Quantum energy of scalar vibrations on the medial bow-tie lattice at T = 1/10

The infinite medial bow-tie lattice has sites A to E in each cell (r₁,r₂). The bonds are A–B, A–C, A–D(0,−1), A–E(0,−1), B–C, B–C(−1,0), B–D, C–E, D–E, D–E(−1,0) and their translates, where a bare letter means cell 0. Each site has one displacement u, with mass 1 on A and 4 on B, C, D, E. Bonds have energy ½κ(u − u′)², with κ = 1 on every bond. With ħ and Boltzmann's constant 1, bound W, the excess of the quantum over the classical mean energy per mode.

Bounds are rounded outwards (lower ones down, upper ones up), and the gaps between them come from the printed numbers.

W is the mean of g = T(y coth y − 1), y = 5√x, over the eigenvalues x = ω² of D, the matrix of force constants with each row divided by the mass of its site. As a sum of 2Tx/(x + ν²) over Matsubara frequencies ν, g(x) has derivatives of alternating sign. The absolute entries of D map the site weights (4, 1, 1, 1, 1) to (20, 11/4, 11/4, 11/4, 11/4), at most 5 times as much, so x ≤ 5.

Site A has four springs to mass 4, so Dᵢᵢ = 4 and (D²)ᵢᵢ = 4² + 4×1/4 = 17.
Each of the four sites B, C, D and E has three springs to mass 4 and one spring to mass 1, so Dᵢᵢ = 1 and (D²)ᵢᵢ = 1² + 3×1/16 + 1/4 = 23/16.

For k = 0, 1, …, the moments mₖ = ⟨xᵏ⟩ begin 1, 8/5, 91/20, 169/10, 4423/64, 93317/320, 6365221/5120, 6807637/1280. The means of (5 − x)xᵏ begin 17/5, 69/20, 117/20, 985/64, 8629/160, 1100139/5120.

A Gauss, Radau or Lobatto rule replaces the spectrum by a few weighted nodes with the same moments up to order K, fixing none, one or both ends of x's range as nodes. The others are the roots of a polynomial that is orthogonal under the weight which vanishes at those ends. The rule integrates a Hermite interpolant of g, whose remainder has one sign, so rules with a node at 0 give lower bounds and the others upper bounds.
K = 1: Lobatto gives (17/25) g(0) + (8/25) g(5), so W ≥ 0.325.
   Gauss gives g(8/5), so W ≤ 0.533.
K = 2: Radau gives (199/455) g(0) + (256/455) g(91/32), so W ≥ 0.418.
   Radau gives 0.8531 g(69/68) + (199/1355) g(5) ≈ 0.344 + 0.150, so W ≤ 0.494.
K = 3: Lobatto gives (71/260) g(0) + 0.6157 g(39/23) + (169/1520) g(5) ≈ 0 + 0.339 + 0.113, so W ≥ 0.452.
   Gauss, from the roots of 796x² − 3848x + 2535, gives 0.7506 g(0.7869) + 0.2494 g(4.047) ≈ 0.258 + 0.226, so W ≤ 0.484.
K = 4: Radau, from the roots of 40560x² − 215552x + 184561, gives 0.1313 g(0) + 0.65792 g(1.0728) + 0.210814 g(4.24162) ≈ 0 + 0.27495 + 0.19601, so W ≥ 0.470.
   Radau, from the roots of 51120x² − 205732x + 120801, gives 0.7013 g(0.7138) + 0.2332 g(3.311) + 0.06545 g(5) ≈ 0.226 + 0.189 + 0.067, so W ≤ 0.482.
K = 5: Lobatto, from the roots of 1932816x² − 9833232x + 8051351, gives 0.1182 g(0) + 0.65964 g(1.0255) + 0.19984 g(4.0620) + 0.02236 g(5) ≈ 0 + 0.26806 + 0.18140 + 0.02276, so W ≥ 0.4722.
   Gauss, from the roots of 1938064x³ − 11564368x² + 14932703x − 4027732, gives 0.3323 g(0.3683) + 0.4660 g(1.318) + 0.2017 g(4.280) ≈ 0.0681 + 0.2209 + 0.1885, so W ≤ 0.4775.

Gaps are relative to the last row's midpoint, W ≈ 0.476, and some odd K are skipped.
K | W ≥ | W ≤ | gap/W
6 | 0.4755 | 0.4773 | 0.38%
7 | 0.47567 | 0.47649 | 0.17%
8 | 0.47605 | 0.47643 | 0.080%
10 | 0.47620 | 0.47633 | 0.027%
12 | 0.476259 | 0.476285 | 0.0055%
14 | 0.4762665 | 0.4762708 | 0.00090%
16 | 0.4762675 | 0.4762689 | 0.00029%
18 | 0.47626818 | 0.47626857 | 8.2×10⁻⁵%
These rules and 20 exact moments took 0.2 s. The Wigner–Kirkwood series begins 4/3 − 455/72 + 21125/378 − 13821875/24192 ≈ −520.4, with growing terms. At K = 8, knowing only x ≤ 10 gives W ≤ 0.47646, and having no ceiling W ≤ 0.47649, which multiply the gap by 1.1 and 1.2.

Taking diagonal elements on A alone, with moments 1, 4, 17, 291/4, 4987/16, 42743/32, …, bounds its kinetic energy per coordinate: 0.491275348 ≤ ⟨p²/2m⟩ ≤ 0.491275371, where classically it is 1/20.